TE gap above band 1 of a hexagonal photonic crystal of round holes, with plane group p6mm

Light in the plane of an infinite crystal obeys −∇·(∇H/ε) = (2πν)² H, for the field perpendicular to the plane, where ν is 1 over the vacuum wavelength. The cell is spanned by two unit vectors 120° apart. With centres in fractional coordinates, ε = 1 in a disc of radius 0.36 centred at (0, 0); and ε = 12 elsewhere. Bound max ν₁(k) and min ν₂(k) over the Brillouin zone.

Bounds, including that on |k|, are rounded outwards (lower ones down, upper ones up). So are the percentages that bound gap/midgap, which come from the printed bounds on ν.

Wave vectors are listed in the reciprocal basis, so exp(2πi G·r) is periodic for integers G = (h, j), and |G|² = (4/3)[h² + hj + j²]. The discs fill f = π×0.36²/(√3/2) ≈ 0.4701 of the cell. So 1/ε has mean 0.5143 and Fourier coefficients (11/12) × f F S, where F = 2J₁(x)/x at x = 2π|G| × radius, and S is the mean of exp(−2πi G·r) over the centres. These are the first few, with each entry calculated from unrounded values:

G | G² | x | F | S | coefficient
(1, 0) | 4/3 | 2.61 | 0.358 | 1 | 0.1543
(1, 1) | 4 | 4.52 | −0.105 | 1 | −0.0452
(2, 0) | 16/3 | 5.22 | −0.132 | 1 | −0.0568
(2, 1) | 28/3 | 6.91 | −0.009 | 1 | −0.0040
(3, 0) | 12 | 7.84 | 0.053 | 1 | 0.0229
(2, 2) | 16 | 9.05 | 0.053 | 1 | 0.0228
(3, 1) | 52/3 | 9.42 | 0.038 | 1 | 0.0163

Write [g] for a function's matrix in the kept plane waves. Ritz's method, with [1/ε], gives upper bounds. By Cauchy–Schwarz, multiplication by a positive g is at least the operator that is [1/g]⁻¹ on those waves and 0 on the rest. Apply that to g = 1/ε − 1/c, with a constant c > 12. The omitted waves then decouple and see ε = c. So replacing [1/ε] by 1/c + [1/g]⁻¹ gives lower bounds, so long as each omitted wave has |k + G|² ≥ cν².

For example, at k = (1/2, 0) keep the two waves with |k + G|² = 1/3, the next having 1. The better standing wave puts 0.4701 − 0.1683 of its squared gradient in the discs, so its Ritz value is ν² ≈ (1/3)×(0.3018/1 + 0.6982/12), and ν₁ ≤ 0.347. For ν = 0.185, c ≈ 29.22, and the replacement's smaller eigenvalue is 1/c + 1/(0.3018×1.0354 + 0.6982×20.362) ≈ 0.1030, at least ν²/|k|² ≈ 0.1027. So ν₁ ≥ 0.185 there.

Symmetry and time reversal leave 1/12 of the zone, a triangle with corners Γ = (0, 0), M = (1/2, 0) and K = (1/3, 1/3). There |k| ≤ 0.667, so c = (least omitted |G| − 0.667)²/0.45², rounded down, serves up to ν = 0.45. The usual inverse rule, [ε]⁻¹, is the limit c → ∞, which has no such guarantee. Where a coarse search puts the edges:

waves | next G² | c | ν₁ at K | ν₂ at M | ν₂ by the inverse rule | time
19 | 28/3 | 28.1 | [0.219, 0.269] | [0.320, 0.439] | 0.336 | 5 ms
61 | 76/3 | 94.1 | [0.223, 0.237] | [0.337, 0.381] | 0.339 | 48 ms
199 | 76 | 320 | [0.2240, 0.2308] | [0.340, 0.362] | 0.341 | 48 ms
595 | 676/3 | 1016 | [0.2242, 0.2279] | [0.341, 0.354] | 0.342 | 0.6 s

With 595 waves, the symmetry points and corners have:

k | vacuum ν² | ν₁ | ν₂
Γ | 0, 4/3 (×6) | [0.000, 0.001] | [0.419, 0.432]
M | 1/3 (×2) | [0.202, 0.207] | [0.341, 0.354]
K | 4/9 (×3) | [0.224, 0.228] | [0.358, 0.372]

The quadratic form is convex in k. So on a triangle, the top Ritz value in the centre's lowest state is greatest at a corner, and bounds ν₁ from above. Five triangles give ν₁ ≤ 0.283:

corners | its ν there
Γ, (1/4, 0), (1/6, 1/6) | 0.117, 0.143, 0.170
(1/6, 1/6), (1/3, 1/12), (1/4, 1/4) | 0.162, 0.196, 0.217
(1/4, 0), M, (1/6, 1/6) | 0.149, 0.269, 0.175
(1/4, 1/4), (1/3, 1/12), K | 0.210, 0.218, 0.269
(1/3, 1/12), M, K | 0.212, 0.235, 0.283

For ν₂, take the lower-bound form, replace it by its tangent in k at the centre, and add a large penalty, of rank one, on its own lowest state there. The least eigenvalue is then at most ν₂², and concave in k, so it's least at a corner. Five triangles give ν₂ ≥ 0.322:

corners | its ν there
Γ, (1/4, 0), (1/6, 1/6) | 0.415, 0.395, 0.394
(1/6, 1/6), M, K | 0.386, 0.322, 0.325
(1/4, 0), (1/3, 1/12), (1/6, 1/6) | 0.396, 0.359, 0.395
(1/4, 0), (3/8, 0), (1/3, 1/12) | 0.394, 0.361, 0.362
(3/8, 0), M, (1/3, 1/12) | 0.361, 0.330, 0.361

Now bisect the worst cell repeatedly, each half keeping its parent's bound if that is better.

triangles | max ν₁ ≤ | min ν₂ ≥ | gap/midgap ≥ | time
1 + 1 | 0.331 | 0.271 | not proved | 0.4 s
5 + 5 | 0.283 | 0.322 | 12.8% | 2.6 s
20 + 20 | 0.230 | 0.340 | 38.5% | 11 s
80 + 80 | 0.228 | 0.341 | 39.7% | 40 s

So 0.228 < ν < 0.341 has no TE mode. Conversely ν₁ ≥ 0.2242 at K and ν₂ ≤ 0.354 at M, which encloses both edges and limits the ratio to 44.9%. Before rounding, the cutoff's uncertainty in those two levels makes up nearly all of the enclosures' combined width. Those two Ritz states hold 95% and 62% of their electric energy where ε = 12.

TM modes fill this gap: band 2 runs from below 0.222 at K to above 0.346 at Γ and band 3 runs from below 0.319 at K to above 0.374 at Γ.

With 301 waves and other sizes:

radius | max ν₁ | min ν₂
0.3 | [0.206, 0.210] | [0.273, 0.285]
0.34 | [0.217, 0.222] | [0.315, 0.331]
0.38 | [0.233, 0.241] | [0.369, 0.390]
0.42 | [0.261, 0.275] | [0.436, 0.459]

Raising ε anywhere lowers every frequency, so 0.241 < ν < 0.315 stays free of TE modes even if each radius errs independently by up to 0.02.